Temple and Schur bounds for Fe₅ as a 5-site fragment of the face-centred cubic lattice

All 5 sites are Fe³⁺ (s = 5/2). H = Σ J Sᵢ·Sⱼ over 5 bonds (model values, cm⁻¹):
J = 10 on 1–4, 4–5
J = 9 on 2–4, 3–4
J = 8 on 1–3
Bound E(S), the lowest energy of total spin S, and find the ground state's spin.

Bounds are rounded outwards (lower ones down, upper ones up), and the squared elements w and the terms of Schur's sum are rounded up. Errors and differences come from the printed numbers.

With S(…) summing spins, H is H₀ = 8 S₁·S₃ + 9 S(1,2,3,5)·S₄ plus V = S₁·S₄ + S₄·S₅. If S(1,3), S(1,3,5) and S(1,2,3,5) have spins a, b and c, H₀ has Kambe's levels ε = 4 a(a+1) − 4.5 c(c+1) + 4.5 S(S+1) − 109.375. Piece by piece,
  S₄·S(1,5) ≥ −(5/2)×(5 + 1) = −15
So V ≥ −15.

By Weyl, a sector's nth level is at least its nth ε − 15; ρ is this bound for n = 2. Its first Kambe state has ⟨H⟩ = η ≥ E, where each bond of V adds J × projection factors × the dot product of the groups it joins. V's squared elements w to other states follow from 6j symbols, and only nonzero ones are listed. Temple gives E ≥ η − Σw/(ρ − η) if η < ρ. The Schur complement gives E ≥ L if L < ρ and Σ w/(ε − 15 − L) ≤ η − L.

S = 9/2, 115 multiplets: (a, b, c) = (2, 9/2, 7) at ε = −226, (3, 9/2, 7) at −202, (3, 11/2, 7) at −202, (1, 7/2, 6) at −179, …
  η = −226 + 1×(1/7)×(−20) + 1×(5/14)×(−20) = −236, and ρ = −217.
  To (3, 9/2, 7) at −202: w < 3.579
  To (3, 11/2, 7) at −202: w < 1.342
  To (1, 7/2, 6) at −179: w < 5.935
  To (2, 7/2, 6) at −163: w = (1 − 2×1)²×375/728 < 0.5152
  To (2, 9/2, 6) at −163: w = (2×1 + 5×1)²×375/10192 < 1.803
  To (3, 7/2, 6) at −139: w < 0.07948
  To (3, 9/2, 6) at −139: w < 0.06451
  To (3, 11/2, 6) at −139: w < 0.00929
  Temple: E ≥ −236 − 13.32748/19 ≥ −236.702.
  Schur: L = −236.435 works, as 3.579/19.435 + 1.342/19.435 + 5.935/42.435 + 0.5152/58.435 + 1.803/58.435 + 0.07948/82.435 + 0.06451/82.435 + 0.00929/82.435 ≤ 0.1842 + 0.0691 + 0.1399 + 0.0089 + 0.0309 + 0.001 + 0.0008 + 0.0002 = 0.435 ≤ 0.435.

S = 11/2, 100 multiplets: (a, b, c) = (3, 11/2, 8) at ε = −224.5, (4, 11/2, 8) at −192.5, (4, 13/2, 8) at −192.5, (2, 9/2, 7) at −176.5, …
  η = −224.5 + 1×(3/16)×(−45/2) + 1×(5/16)×(−45/2) = −235.75, and ρ = −207.5.
  To (4, 11/2, 8) at −192.5: w < 1.691
  To (4, 13/2, 8) at −192.5: w < 0.7513
  To (2, 9/2, 7) at −176.5: w < 5.636
  To (3, 9/2, 7) at −152.5: w = (1 − 2×1)²×85/128 < 0.6641
  To (3, 11/2, 7) at −152.5: w = (3×1 + 5×1)²×85/3072 < 1.771
  To (4, 9/2, 7) at −120.5: w < 0.02343
  To (4, 11/2, 7) at −120.5: w < 0.02365
  To (4, 13/2, 7) at −120.5: w < 0.004081
  Temple: E ≥ −235.75 − 10.564561/28.25 ≥ −236.124.
  Schur: L = −235.999 works, as 1.691/28.499 + 0.7513/28.499 + 5.636/44.499 + 0.6641/68.499 + 1.771/68.499 + 0.02343/100.499 + 0.02365/100.499 + 0.004081/100.499 ≤ 0.0594 + 0.0264 + 0.1267 + 0.0097 + 0.0259 + 0.0003 + 0.0003 + 0.0001 = 0.2488 ≤ 0.249.

Diagonalization certifies −236.35774 ≤ E(9/2) ≤ −236.35773. Errors from that upper end, relative to η − E ≈ −236 + 236.35773 = 0.35773, with Schur and Ritz keeping the lowest Kambe states exactly:
  Weyl: ≥ −241 (1298%)
  Temple: ≥ −236.702 (96.2%)
  1 state: ≥ −236.435 (22%), ≤ −236 (100%)
  3 states: ≥ −236.385 (7.6%), ≤ −236.203 (43%)
  7 states: ≥ −236.3630 (1.5%), ≤ −236.320 (11%)
  9 states: ≥ −236.35797 (0.067%), ≤ −236.3552 (0.71%)
  17 states: ≥ −236.35778 (0.014%), ≤ −236.35737 (0.10%)

For other spins Weyl gives E(7/2) ≥ −234.5 from (1, 7/2, 6), E(13/2) ≥ −230 from (4, 13/2, 9), E(5/2) ≥ −220 from (0, 5/2, 5), and no less for the rest. So S = 9/2 is lowest, by between −235.999 + 236.35773 = 0.35873 and −235.75 + 236.35774 = 0.60774 cm⁻¹.